Particular solutions in a notched quadrilateral

The vertices are A(0, 0), B(6, 1), C(8, 0) and D(4, 5), anticlockwise. Enclose the lowest eigenvalues of the continuum −∇² with hard walls.

Bounds are rounded outwards (lower ones down, upper ones up), and the relative error ε is rounded up.

In polar coordinates about a corner, with θ = 0 on the next side and continuous across the polygon, write [ν] = J_ν(1.25r) sin νθ. If ν is a multiple of 180°/angle, this vanishes on both adjacent sides. The sum u of the terms below solves −∇²u = 1.25²u exactly, and is fitted to be small on the walls. Every fit starts from an accurate finite-element estimate of the level.

corner | angle | terms | r, θ at (4, 2.5) | value there
A | 41.88° | none | 4.717, 22.5° | 0
B | 216.03° | 0.32[0.833] − 0.84[1.666] + 1.33[2.500] − 0.5[3.333] − 0.91[4.166] − 0.67[4.999] + 0.58[5.833] | 2.500, 169.7° | 0.991
C | 24.78° | −0.03[7.265] | 4.717, 19.3° | −0.002
D | 77.32° | 0.02[2.328] | 2.500, 38.7° | 0.009

side | u at its midpoint, corner by corner | proved bound on its size along the side
AB | 0.0019 − 0.0012 = 0.0007 | 0.0023
BC | −0.00115 | 0.0013
CD | 0.0006 | 0.017
DA | −0.0036 + 0.0044 = 0.0008 | 0.023

On the disc of radius 1.55 about (4, 2.5), the angular mean of u is 0.998 J₀(1.25r), whose square integrates to 0.998²π×1.55²(J₀² + J₁²), with J₀ = 0.260 and J₁ = 0.580 at the rim. So ‖u‖ ≥ 1.74. Then ε = (wall maximum)√area/‖u‖ ≤ 0.023√16/1.74 ≤ 0.053, and Moler–Payne puts a level between 1.25²/(1 ± ε), in [1.48, 1.65]. It is λ₁, since finite elements prove λ₂ ≥ 3.19. Longer sums, with the wavenumber refitted, give:

terms | relative error ε | lower | upper | time
16 | 0.0083 | 1.550 | 1.577 | 0.2 s
24 | 0.0016 | 1.5605 | 1.5656 | 0.2 s
32 | 0.00049 | 1.5623 | 1.5639 | 0.2 s
40 | 6.7×10⁻⁵ | 1.56297 | 1.56319 | 0.3 s
48 | 2.1×10⁻⁵ | 1.563043 | 1.563110 | 0.3 s

With one corner left out and all 32 terms placed at the others, ε is 0.026 without B (ν = 0.833), 0.00051 without C (ν = 7.265), 0.00037 without A (ν = 4.298) and 0.00026 without D (ν = 2.328).

Higher levels are enclosed in the same way, and numbered by finite-element bounds on their neighbours.

level | the one before ≤ | the next ≥ | ε, 48 terms | enclosure
2 | 1.57 | 4.00 | 4.8×10⁻⁵ | 3.22201 to 3.22233
3 | 3.23 | 5.31 | 9.9×10⁻⁵ | 4.04561 to 4.04643
4 | 4.05 | 6.56 | 9.2×10⁻⁵ | 5.37358 to 5.37458